Raising a 2-RDM bound without knowing the answer: 8 electrons in 6 orbitals of [H₂N···H···N=CH₂]⁻ with H1 1.24 Å from N2 and 1.25 Å from N5

The reacting complex [H₂N···H···N=CH₂]⁻, with H1 1.24 Å from N2 and 1.25 Å from N5, in a straight line. Bond lengths in Å: C–H7 1.10. We keep 8 electrons in 6 localized RHF/6-31G* orbitals, and freeze the other 18. Filled in the mean field: 1 = σ(C–H7), 2 = σ(H1–N5), 3 = sp(N5), 4 = π(N5–C). Empty: 5 = π*(N5–C), 6 = σ*(C–H7).

H = Σ h_pq E_pq + ½ Σ (pq|rs)(E_pq E_rs − δ_qr E_ps), where E_pq = a_p†a_q + b_p†b_q, and a and b annihilate up and down electrons. Our bounds are for this finite model, defined by these rounded integrals, with h_pq = h_qp, (pq|rs) = (qp|rs) = (rs|pq) and all others zero. Repulsion integrals under 6 were replaced by their mean field. All energies are in millihartree.
h11 = −2947, h22 = −3499, h33 = −3413, h44 = −3107, h55 = −3003, h66 = −2141, h12 = −77, h13 = 123, h16 = −310, h23 = −132, h24 = 1, h26 = 96, h36 = −97, h45 = −351
(11|11) = 692, (11|22) = 274, (11|33) = 251, (11|44) = 374, (11|55) = 385, (11|66) = 632, (22|22) = 716, (22|33) = 539, (22|44) = 437, (22|55) = 491, (22|66) = 298, (33|33) = 729, (33|44) = 439, (33|55) = 505, (33|66) = 285, (44|44) = 485, (44|55) = 501, (44|66) = 390, (55|55) = 552, (55|66) = 406, (66|66) = 628
(14|14) = 18, (15|15) = 23, (16|16) = 153, (23|23) = 43, (24|24) = 22, (25|25) = 32, (26|26) = 12, (34|34) = 28, (35|35) = 48, (36|36) = 18, (45|45) = 149, (46|46) = 13, (56|56) = 18
(11|12) = −7, (11|23) = −19, (11|26) = 28, (11|36) = −39, (11|45) = −102, (22|13) = −12, (22|16) = 40, (22|23) = 41, (22|26) = −56, (22|36) = 32, (22|45) = 138, (33|12) = 10, (33|13) = −10, (33|16) = 43, (33|23) = 18, (33|26) = −33, (33|36) = 72, (33|45) = 151, (44|12) = 10, (44|13) = −15, (44|16) = 79, (44|23) = −9, (44|26) = −9, (44|36) = 11, (44|45) = 16, (55|12) = 9, (55|13) = −14, (55|16) = 86, (55|26) = −17, (55|36) = 22, (55|45) = 45, (66|16) = 10, (66|23) = −20, (66|26) = 26, (66|36) = −33, (66|45) = −91
(12|16) = 13, (13|16) = −17, (14|15) = −20, (14|46) = 13, (14|56) = −15, (15|35) = −6, (15|46) = −14, (15|56) = 18, (16|36) = 6, (16|45) = −33, (23|45) = 20, (24|25) = 24, (24|34) = 8, (24|35) = 14, (25|34) = 14, (25|35) = 21, (26|36) = −8, (26|45) = −28, (34|35) = 34, (36|45) = 32, (46|56) = −14

We want a good lower bound on the energy E of the lowest singlet, and will compare with a trial state only at the end. The variational 2-RDM (two-electron reduced density matrix) lower bound, or bootstrap, is a semidefinite program. Its unknowns are the one- and two-body moments (expectation values), and it minimizes ⟨H⟩ under conditions that the true state meets. The moments that it finds, the minimizer, need not be those of any state. They can be taken real, and averaged over spin rotations. We start with the sum rules ⟨N⟩ = 8, ⟨E_pq N⟩ = 8⟨E_pq⟩ and ⟨S²⟩ = 0, and with ⟨O†O⟩ ≥ 0 for every O that removes two electrons (the P condition), adds two (Q) or moves one (G). At each step we try further conditions, going on to larger ones, up to a limit, if none gains much. We shortlist them by their results, and from that list keep the cheapest that gains at least nine tenths as much as the best.

For orbital 1, say, α1 = a1†a1, β1 = b1†b1, α1′ = 1 − α1, n1 = E11, m1 = 2 − n1, S1 is its spin, and z1, s1 and d1 project on zero, single and double occupation. Numbers are computed in floating point unless they are called proved. Proved bounds are rounded outwards. Unproved energies and gains can be off by 1 in their last digit, as we round them so that they add up. Working uses the printed numbers, an expectation value given without working uses the unrounded moments, and a 0 may be a small number rounded.

Step 1. P, Q and G give −14329.212. We show a few of the moments, rounded, in units of 10⁻⁵.
moment | meaning | minimizer
n5 | electrons in π*(N5–C) | 7978
m4 | holes in π(N5–C) | 7317
n6 | electrons in σ*(C–H7) | 2189
m4n5 | holes in π(N5–C) times electrons in π*(N5–C) | 14299
m1n6 | holes in σ(C–H7) times electrons in σ*(C–H7) | 3455
n5n6 | electrons in π*(N5–C) times electrons in σ*(C–H7) | 2018
S4·S5 | spin correlation of π(N5–C) and π*(N5–C) | −250
S3·S6 | spin correlation of sp(N5) and σ*(C–H7) | −157
S5·S6 | spin correlation of π*(N5–C) and σ*(C–H7) | −154
E54² | a pair from π(N5–C) to π*(N5–C) | −36009
E61² | a pair from σ(C–H7) to σ*(C–H7) | −17517
E63E54 | electrons from sp(N5) to σ*(C–H7) and from π(N5–C) to π*(N5–C) | −9212

Erdahl's T1 condition is ⟨O†O + OO†⟩ ≥ 0 for any sum O of products of three annihilators. The three-body terms cancel. T2 is like T1, but for products of a creator followed by two annihilators. The negative eigenvalues of the whole T1 matrix, over spin orbitals, add up to −2653 in those units, with most weight on products of the orbitals 146 (20%), 156 (12%), 455 (9%) and 166 (7%). Those of T2 add up to −22160, led by 5†16 (6%), 4†16 (4%), 1†36 (4%) and 1†16 (4%).

To find the numbered tests, we scan thousands of simple inequalities at the minimizer, and pick a few that it breaks, favouring short ones with a large estimated gain.

(1) The spin of π*(N5–C) can couple to σ(C–H7) only while that holds one electron, and S1·S5 is −¾ in a singlet and ¼ in a triplet. So S1·S5 ≤ ¼ s1.
⟨¼ s1 − S1·S5⟩ = ¼(95) − 99 ≈ −75, which is impossible.

(2) X = n6 − m1, the electrons in σ(C–H7) and σ*(C–H7) less 2, takes integer values, so X² ≥ X.
⟨X⟩ = ⟨n6 − m1⟩ = 2189 − 1747 = 442
⟨X²⟩ = ⟨m1 + n6 + 2 z1 + 2 d6 − 2 m1n6⟩ = 1747 + 2189 + 2(826) + 2(831) − 2(3455) = 340
⟨½X(X − 1)⟩ = ½(340) − ½(442) = −51, which is impossible.

Braces limit O to some orbitals. Three sets in braces give the orbitals for each of O's three factors. Doublet or quartet limits O to that spin. We can ask that a few orbitals have a positive reduced density matrix, with only the electron numbers and spins that the other orbitals can complete. Its higher moments are new unknowns, shared with any other condition on those orbitals.
A condition's cost is its number of Lagrange multipliers: one for an equation or inequality, and r(r + 1)/2 for each spin block with r rows, which makes 2034 for P, Q and G. Its least eigenvalue is that of its matrix at the current minimizer, in the moments' units, with a row for each distinct product of operators. Its gain is the rise in the bound when we add it and solve again. A density matrix has a row for each allowed state. Higher moments are chosen to make the least eigenvalue as large as possible, even where kept conditions share them.
To search for good orbitals for a type of condition, we estimate the gains of many choices, solve with up to three of the most promising, and list the best. Other candidates may just take the orbitals of a numbered test. In all we solve with 15 conditions, and list 7.
condition | cost | least eigenvalue | gain
(1) alone | 1 | – | 0.024
density matrix of {1,6} | 15 | −7.0 | 0.020
density matrix of {1,5} | 15 | −37 | 0.024
T1 on {1,3,6} | 37 | −81 | 0.077
quartet T2 on {1,3,6} | 45 | −100 | 0.121
density matrix of {1,5,6} | 91 | −27 | 0.437
T1 on {1,6}{1,4,5}{4,5,6} | 181 | −151 | 0.398
We keep the density matrix of {1,5,6}, and the bound rises to −14328.775.

Step 2. From here on we mostly pick moments that have changed a lot, or that a test below depends on.
moment | meaning | last minimizer | minimizer
m1m3 | holes in σ(C–H7) times holes in sp(N5) | 599 | 88
m1n5 | holes in σ(C–H7) times electrons in π*(N5–C) | 1518 | 823
n5n6 | electrons in π*(N5–C) times electrons in σ*(C–H7) | 2018 | 1170
S1·S5 | spin correlation of σ(C–H7) and π*(N5–C) | 99 | 0
E54² | a pair from π(N5–C) to π*(N5–C) | −36009 | −36406

The negative eigenvalues of T1 add up to −1479, led by 156 (22%), 146 (22%), 456 (19%) and 166 (6%). Those of T2 add up to −12423, led by 6†56 (6%), 5†16 (5%), 4†45 (5%) and 6†46 (5%).

(3) This tests the amplitude for moving two electrons from σ(C–H7) and π*(N5–C) to π(N5–C) and σ*(C–H7) with the T2 operators u = b1†a1a6, v = b1†a4a5 and w = b4†a1a5, writing (u,v) for ⟨u†v + vu†⟩.
(u,u) = ⟨α1β1′α6 + α1′β1α6′⟩ = ⟨½ m1 − z1 + ⅔ S1·S6⟩ = ½(1766) − 799 + ⅔(−3) = 82
(v,v) = ⟨β1′α4α5 + β1α4′α5′⟩ = ⟨½ m4 − ¼ m1m4 + ¼ m1n5 − ¼ m4n5 + ⅓ S1·S4 + ⅓ S1·S5 + ⅓ S4·S5⟩ = ½(7404) − ¼(700) + ¼(823) − ¼(14491) + ⅓(−130) + ⅓(0) + ⅓(−235) ≈ −11.7, which is already impossible
(w,w) = ⟨α1β4′α5 + α1′β4α5′⟩ = ⟨½ m1 − ¼ m1m4 − ¼ m1n5 + ¼ m4n5 + ⅓ S1·S4 + ⅓ S1·S5 + ⅓ S4·S5⟩ = ½(1766) − ¼(700) − ¼(823) + ¼(14491) + ⅓(−130) + ⅓(0) + ⅓(−235) ≈ 4003
(u,v) = ⟨a1†a6†a5a4⟩ = ⟨⅙ E14E65 − ⅙ E64E15⟩ = ⅙(60) − ⅙(42) = 3
(u,w) = ⟨−a6†b4†b1a5⟩ = ⟨−⅓ E41E65 − ⅙ E61E45⟩ = −⅓(2868) − ⅙(−1375) ≈ −727
(v,w) = ⟨−a4†b4†b1a1⟩ = ⟨−½ E41²⟩ = −½(516) = −258
For O = 5u + 3v + w, (O,O) = 25(82) + 9(−11.7) + 4003 + 30(3) + 10(−727) + 6(−258) ≈ −2780, which is impossible.

(4) An odd number of electrons in π*(N5–C) leaves a net spin. With Y = n5 − 1 and T = 2 S1 + 2 S4 + S5, Y + 2Tz is odd, so its square is at least 1, and averaging over rotations gives 3Y² + 4T² ≥ 3.
⟨Y²⟩ = ⟨1 − n5 + 2 d5⟩ = 100000 − 8011 + 2(3741) = 99471
⟨T²⟩ = ⟨3 s1 + 3 s4 + ¾ s5 + 8 S1·S4 + 4 S1·S5 + 4 S4·S5⟩ = 3(168) + 3(461) + ¾(529) + 8(−130) + 4(0) + 4(−235) ≈ 304
⟨3Y² + 4T² − 3⟩ = 3(99471) + 4(304) − 300000 = −371, which is impossible.

We solve with 16 conditions, and list 9.
condition | cost | least eigenvalue | gain
(4) alone | 1 | – | 0.012
(3) with any coefficients | 6 | −81 | 0.244
(4) for every choice of orbitals | 60 | – | 0.012
density matrix of {1,3,6} | 91 | −4.4 | 0.151
T1 on {1,4}{5,6}{1,5,6} | 115 | −121 | 0.195
T2 on {1,4}†{1,4}{5,6} | 172 | −95 | 0.303
T1 on {1,6}{1,4,5}{4,5,6} | 181 | −136 | 0.289
T1 on {1,4,5,6} | 220 | −139 | 0.290
quartet T2 on {1,4,5,6} | 300 | −133 | 0.508
We keep quartet T2 on {1,4,5,6}, and the bound rises to −14328.267.

Step 3. The unit is now 10⁻⁴.
moment | meaning | last minimizer | minimizer
m1 | holes in σ(C–H7) | 177 | 170
m1m4 | holes in σ(C–H7) times holes in π(N5–C) | 70 | 44
m4n6 | holes in π(N5–C) times electrons in σ*(C–H7) | 96 | 70
E41E43 | electrons from σ(C–H7) to π(N5–C) and from sp(N5) to π(N5–C) | −21 | −48
E53E64 | electrons from sp(N5) to π*(N5–C) and from π(N5–C) to σ*(C–H7) | 559 | 498

The negative eigenvalues of T1 add up to −94, led by 156 (18%), 146 (16%), 456 (11%) and 136 (7%). Those of T2 add up to −876, led by 4†16 (6%), 5†16 (6%), 6†56 (5%) and 6†46 (5%).

(5) This tests the amplitude for moving two electrons from σ(C–H7) and sp(N5) to π(N5–C) with the T2 operators u = b1†a1a4, v = b3†a1a4, w = b1†a3a4 and x = b4†a1a3.
(u,u) = ⟨α1β1′α4 + α1′β1α4′⟩ = ⟨½ m1 − z1 + ⅔ S1·S4⟩ = 1
(v,v) = ⟨α1β3′α4 + α1′β3α4′⟩ = ⟨½ m3 − ¼ m1m3 + ¼ m1m4 − ¼ m3m4 + ⅓ S1·S3 + ⅓ S1·S4 + ⅓ S3·S4⟩ = 27
(w,w) = ⟨β1′α3α4 + β1α3′α4′⟩ = ⟨½ m1 − ¼ m1m3 − ¼ m1m4 + ¼ m3m4 + ⅓ S1·S3 + ⅓ S1·S4 + ⅓ S3·S4⟩ = 69
(x,x) = ⟨α1α3β4′ + α1′α3′β4⟩ = ⟨½ m4 + ¼ m1m3 − ¼ m1m4 − ¼ m3m4 + ⅓ S1·S3 + ⅓ S1·S4 + ⅓ S3·S4⟩ = 348
(u,v) = ⟨−b3†b1 + b3†b1α1′ + b3†b1α4′⟩ = ⟨−½ E31 + ½ E31m1 + ⅓ E31m4 − ⅙ E34E41⟩ = 0
(u,w) = ⟨a3†a1β1′ − a3†a1α4′⟩ = ⟨½ E31m1 − ⅙ E31m4 − ⅙ E34E41⟩ = −5
(u,x) = ⟨−a4†b4†b1a3⟩ = ⟨−½ E41E43⟩ = 24
(v,w) = ⟨−a3†b3†b1a1⟩ = ⟨−½ E31²⟩ = −15
(v,x) = ⟨−a4†b4†b3a3⟩ = ⟨−½ E43²⟩ = −67
(w,x) = ⟨a4†b4†b1a1⟩ = ⟨½ E41²⟩ = 18
For O = 10u − 2v + w − x, (O,O) = 100(1) + 4(27) + 69 + 348 − 40(0) + 20(−5) − 20(24) − 4(−15) + 4(−67) − 2(18) = −199, which is impossible.

We solve with 14 conditions, and list 7.
condition | cost | least eigenvalue | gain
T1 on {1,2,3,6} | 220 | −5.0 | 0.158
density matrices of all pairs | 225 | 0.01 | 0.000
density matrices of {1,2,4}, {1,3,4} and {1,3,6} | 273 | −0.41 | 0.199
T2 on {1,3,4}†{1,3}{3,4} | 276 | −2.3 | 0.031
quartet T2 on {1,3,4,6} | 300 | −2.6 | 0.039
density matrix of {1,4,5,6} | 507 | −0.58 | 0.797
T1 on {1,5,6}{1,5,6}{2,3,4,5,6} | 685 | −7.4 | 0.218
We keep the density matrix of {1,4,5,6}, and the bound rises to −14327.470.

Step 4.
moment | meaning | last minimizer | minimizer
n5 | electrons in π*(N5–C) | 793 | 763
m1n5 | holes in σ(C–H7) times electrons in π*(N5–C) | 69 | 36
n5n6 | electrons in π*(N5–C) times electrons in σ*(C–H7) | 105 | 67
E64² | a pair from π(N5–C) to σ*(C–H7) | −30 | −107
E52E53 | electrons from σ(H1–N5) to π*(N5–C) and from sp(N5) to π*(N5–C) | −179 | −209

The negative eigenvalues of T1 add up to −13, led by 156 (21%), 166 (18%), 455 (15%) and 266 (12%). Those of T2 add up to −187, led by 4†45 (8%), 5†45 (7%), 4†16 (5%) and 5†16 (5%).

We solve with 18 conditions, and list 10.
condition | cost | least eigenvalue | gain
density matrix of {1,3,4} | 91 | −0.05 | 0.015
density matrices of {1,2,3} and {1,3,4} | 182 | −0.05 | 0.020
quartet T2 on {1,2,3,6} | 300 | −0.71 | 0.014
density matrix of {1,2,3,6} | 507 | −0.09 | 0.074
T1 on {1,2,3,5,6} | 875 | −0.79 | 0.007
T1 on {1,6}{1,3,4,6}{2,3,4,5,6} | 1008 | −0.95 | 0.010
density matrices of {1,2,3,4} and {1,2,3,6} | 1014 | −0.09 | 0.078
quartet T2 on {1,2,3,4,5,6}†{1,4,5,6}{2,4,5,6} | 1830 | −1.7 | 0.045
T2 on {1,2,3,4,5,6}†{4,5}{1,4,6} | 2676 | −2.6 | 0.092
all of T1 | 2695 | −2.0 | 0.077
We keep T2 on {1,2,3,4,5,6}†{4,5}{1,4,6}, and the bound rises to −14327.378.

We stop here, as the conditions' gains have become small next to their total so far.

How much is still missing? The bound has risen by 1.834, while the sum of T2's negative eigenvalues, in units of 10⁻⁴, has gone from −2216 to −117. But that sum can't see what T2 itself misses, so a small one doesn't mean a small gap. To know, we need an upper bound.
A configuration lists the number of electrons in each orbital. The upper bound comes from a trial state, here the lowest singlet eigenvector, at −14327.046. Its main configurations, with their weights rounded down, are 222200 95.2%, 222020 3.2%, 022202 0.67%, 221111 0.18%, 122111 0.14%, 212111 0.13%. So the gap was 2.166 and is now 0.332, with 85% of it closed.

T2′ extends T2 by letting each of its two squares add its own single annihilators, on any of the same orbitals, to O.
These four additions cost 3574. Leaving out each addition in turn would lose 0.000, 0.000, 0.485 and 0.092. So quartet T2 on {1,4,5,6}, for one, could now be dropped. For comparison, P, Q and G would leave 0.670 with all of T1 at a cost of 2695, or 0.023 with all of T2′ at a cost of 30201.

For the conditions that we kept, the Lagrange multipliers write H as a constant plus terms with nonnegative expectation values (a sum-of-squares certificate, too long to print). Rounding them and the trial state, checking in exact arithmetic and rounding the result outwards proves −14327.379 ≤ E ≤ −14327.045.
Evaluating the certificate in the trial state shows where the remaining gap is, rounded so as to add up: 0.021 in P, 0.047 in Q, 0.117 in G, 0.004 in the density matrix of {1,5,6}, 0.055 in the density matrix of {1,4,5,6} and 0.088 in T2 on {1,2,3,4,5,6}†{4,5}{1,4,6}. The other condition has under 0.001.